Bound states of a network with seven attractive vertices and three leads

The wires are AB, CD, DE, DG, GH of length 1; AH, BC, EF of length 2. Half-infinite leads start at B, E and G. A continuous ψ has the energy ∫ψ′² + Σαψ(vertex)², with α = −2 at B, C, D, E, F and H; α = −1 at A; α = 0 at G. Count the levels λ = −κ² below the continuum, and bound them.

Bounds on λ and κ are rounded outwards (lower ones down, upper ones up), and for the supersolution κ coth κℓ is rounded down and κ/sinh κℓ up. Percentages and factors come from the printed bounds, and are rounded up.

For given vertex values, named after the vertices, the least energy is approached with ψ linear on the wires and nearly constant on the leads:

A²/2 − B²/2 − C²/2 + D² − E²/2 − 3F²/2 + 2G² − H²/2 − 2AB − AH − BC − 2CD − 2DE − 2DG − EF − 2GH
= −(3/2)(F + E/3)² − (1/3)(E + 3D)² + (1/2)(A − 2B − H)² − (5/2)(B + C/5 + 2H/5)² − (2/5)(C + 5D/2 − H/2)² + (13/2)(D − 2G/13 − H/13)² + (24/13)(G − 7H/12)² − (7/6)H².

With five negative squares, there are exactly five negative levels.

Cutting every wire at its midpoint lowers all levels, and forcing ψ = 0 at a vertex's neighbours raises the lowest. Either way, each attractive vertex is left at the centre of a star, whose κ solves one equation.

vertex | cut star | pinned star
A | κ[tanh(κ/2) + tanh(κ)] = 1, κ ≤ 0.888 | unbound: Σ1/ℓ = 3/2 ≥ 1
B, E | κ[1 + tanh(κ/2) + tanh(κ)] = 2, κ ≤ 0.926 | κ[1 + coth(κ) + coth(2κ)] = 2, κ ≥ 0.368
C, H | κ[tanh(κ/2) + tanh(κ)] = 2, κ ≤ 1.362 | κ[coth(κ) + coth(2κ)] = 2, κ ≥ 0.742
D | κ[3 tanh(κ/2)] = 2, κ ≤ 1.223 | unbound: Σ1/ℓ = 3 ≥ 2
F | κ[tanh(κ)] = 2, κ ≤ 2.066 | κ[coth(2κ)] = 2, κ ≥ 1.99

So −4.27 ≤ λ₁ ≤ −3.96.

For given vertex values, the least energy plus κ²∫ψ² is a quadratic form. Its matrix Q has the diagonal α + κ×(leads) + Σκ coth κℓ and the off-diagonals −κ/sinh κℓ. At κ = 2.01, (κ coth κℓ, κ/sinh κℓ) is (2.083, 0.549) for ℓ = 1; (2.011, 0.073) for ℓ = 2. Rounded down and applied to (1, 1, 1, 1, 1, 20, 1, 1), Q gives

A: 3.094×1 − 0.549×1 − 0.073×1 = 2.472
B: 4.104×1 − 0.549×1 − 0.073×1 = 3.482
C: 2.094×1 − 0.073×1 − 0.549×1 = 1.472
D: 4.249×1 − 0.549×(1 + 1 + 1) = 2.602
E: 4.104×1 − 0.549×1 − 0.073×20 = 2.095
F: 0.011×20 − 0.073×1 = 0.147
G: 6.176×1 − 0.549×(1 + 1) = 5.078
H: 2.094×1 − 0.073×1 − 0.549×1 = 1.472

Such a positive vector with no negative row (a supersolution) makes Q positive semidefinite, so λ₁ ≥ −4.0401. In general Q has one negative pivot for each level below −κ². Take the pivots from A to H.

At κ = 2.001 they are 3.08, 3.98, 2.08, 4.08, 4.00, 0.0010, 6.07, 2.03, and at 2 the negative one is G's −107, so −4.0041 ≤ λ₁ ≤ −4.0000.
At κ = 1.114 they are 1.52, 1.20, 0.474, 0.731, 0.719, −0.942, 1.89, 0.0040, and at 1.113 the negative ones are F's −0.94 and H's −0.018, so −1.2410 ≤ λ₂ ≤ −1.2387.
At κ = 0.942 they are 1.27, 0.616, 0.127, −4.08, 1.39, −1.08, 3.66, 0.00096, and at 0.941 the negative ones are D's −4.2, F's −1.1 and H's −0.0014, so −0.8874 ≤ λ₃ ≤ −0.8854.
At κ = 0.726 they are 0.980, −0.153, 0.828, 0.493, −1.00, −1.06, 4.62, 0.0049, and at 0.725 the negative ones are B's −0.16, E's −1.1, F's −1.1 and H's −0.0099, so −0.5271 ≤ λ₄ ≤ −0.5256.
At κ = 0.356 they are 0.624, −1.56, −0.240, 5.11, −0.208, −0.400, 2.85, 0.0022, and at 0.355 the negative ones are B's −1.6, C's −0.24, E's −0.21, F's −0.41 and H's −0.025, so −0.12674 ≤ λ₅ ≤ −0.12602.

Against those upper bounds, κ² of the deepest cut stars overstates the binding energies by at most 6.8%, 50%, a factor of 2.1, a factor of 2.9 and a factor of 6.9, and the supersolution, with κ set just above the numerical ground state's, overstates the first by at most 1.1%.

With R the inverse of the zero-energy form's matrix, changing one α by −1/Rᵥᵥ makes that form singular, and a level passes through zero.

vertex | α | Rᵥᵥ | the count becomes
A | −1 | 1/7 | 6 for α < −8
B | −2 | −17/28 | 4 for α ≥ −6/17 ≈ −0.353
C | −2 | −41/28 | 4 for α ≥ −54/41 ≈ −1.32
D | −2 | 1/7 | 6 for α < −9
E | −2 | −12/7 | 4 for α ≥ −17/12 ≈ −1.42
F | −2 | −6/7 | 4 for α ≥ −5/6 ≈ −0.833
G | 0 | 1/4 | 6 for α < −4
H | −2 | −6/7 | 4 for α ≥ −5/6 ≈ −0.833